Proving the ground-state spin of a six-site cluster with 12 bonds as the repulsion varies

The six sites have one orbital each, and the 12 bonds are 1–2–3–4–5–6, 1–3, 1–4, 1–6, 2–6, 3–5, 3–6 and 4–6. The Hamiltonian is H = −t Σ hᵢⱼ + U Σ nᵢ↑nᵢ↓, where hᵢⱼ = Σσ (c†ᵢσ cⱼσ + h.c.) hops along a bond. Here t = −1, so energies are in units of |t|.

E(S) is the finite model's lowest energy with six electrons and total spin S. Which spin is lowest at each point of 1 ≤ U ≤ 8?

Lower bounds are rounded down, intervals where the spin is proved are rounded inwards, and those that contain a crossing outwards. Percentages come from the printed intervals.

The one-electron levels are −1.687, −1.618, −1, −0.432, 0.618 and 4.119, so six free electrons close a shell below a gap of 0.568. Values on a grid prove nothing in between, but each E is a minimum of functions linear in U, and so is concave. It therefore lies above the chord through any two lower bounds, between their points, and below the straight line ⟨H(U)⟩ of any one trial state, whose slope is that state's number of doubly occupied sites. The lower bounds below come from verified Cholesky factorizations (the numbers of multiplets are 175 for S = 0 and 189 for S = 1; 0.5 s in all), and the lines from the lowest state at each point, rounded upwards.

U | E(0) ≥ | line above E(0) | E(1) ≥ | line above E(1) | other spins ≥
1 | −7.0417 | −8.5038 + 1.4623U | −6.8008 | −7.9727 + 1.1721U | −5.0003
1.9 | −5.8102 | −8.2317 + 1.2746U | −5.8049 | −7.7803 + 1.0398U | −4.3262
2 | −5.6838 | −8.1907 + 1.2535U | −5.7016 | −7.7505 + 1.0245U | −4.2548
3 | −4.6968 | −7.2145 + 0.8393U | −4.7555 | −7.3542 + 0.8663U | −3.5872
4 | −3.9509 | −6.5752 + 0.6561U | −3.9706 | −6.7869 + 0.7042U | −3.0119
4.3 | −3.7616 | −6.37 + 0.6067U | −3.7664 | −6.5917 + 0.6571U | −2.8585
4.5 | −3.6434 | −6.2332 + 0.5756U | −3.6381 | −6.4576 + 0.6266U | −2.7613
5 | −3.3738 | −5.8969 + 0.5047U | −3.3431 | −6.1144 + 0.5543U | −2.5352
6 | −2.9753 | −4.912 + 0.3229U | −2.8532 | −5.435 + 0.4304U | −2.1524
8 | −2.4326 | −4.2507 + 0.2273U | −2.1767 | −4.2338 + 0.2572U | −1.6123

The lines above E(0) from U = 6 and 8 meet at U ≈ 6.9174, at a height of −2.6784. The nearest rival chord, under E(1), is at −2.5429 there and clears both ends too, so S = 0 on that whole interval. Between U = 4.5 and 4.3, the chord under E(1) minus the line −6.2332 + 0.5756U above E(0) goes from 0.0049 to −0.00828, which gives S = 0 from 4.5 down to 4.426. Between U = 3 and 4, the chord under E(0) minus the line −7.3542 + 0.8663U above E(1) goes from 0.0585 to −0.0619, which gives S = 1 from 3 up to 3.485. The points were chosen one at a time, each near the middle of a long stretch that was still open. Using every interval's chords and the lines from its two ends, they decide this much:

point added | proved | share of the range left open
1 and 8 | S = 0 on (1, 1.3) and (7.42, 8) | 87%
4 | S = 0 on (1, 1.46) and (6.85, 8); S = 1 on (3.95, 4.05) | 76%
6 | S = 0 on (1, 1.46) and (5.49, 8); S = 1 on (3.95, 4.08) | 56%
3 | S = 0 on (1, 1.54) and (5.49, 8); S = 1 on (2.81, 3.48) and (3.54, 4.08) | 39%
5 | S = 0 on (1, 1.54) and (4.76, 8); S = 1 on (2.81, 3.48) and (3.54, 4.15) | 28%
2 | S = 0 on (1, 1.88) and (4.76, 8); S = 1 on (1.95, 2.47), (2.52, 3.48) and (3.54, 4.15) | 11%
4.5 | S = 0 on (1, 1.88) and (4.45, 8); S = 1 on (1.95, 2.47), (2.52, 3.48) and (3.54, 4.21) | 6.0%
4.3 | S = 0 on (1, 1.88) and (4.43, 8); S = 1 on (1.95, 2.47), (2.52, 3.48) and (3.54, 4.36) | 3.6%
1.9 | S = 0 on (1, 1.92) and (4.426, 8); S = 1 on (1.925, 2.472), (2.516, 3.485) and (3.54, 4.369) | 2.3%

The singlet and the triplet cross somewhere in 1.920 ≤ U ≤ 1.925. At U = 1.9 their lines' slopes are 1.2746 and 1.0398, so raising U favours the triplet. The triplet and the singlet cross somewhere in 4.369 ≤ U ≤ 4.426. At U = 4.3 their lines' slopes are 0.6571 and 0.6067, so raising U favours the singlet.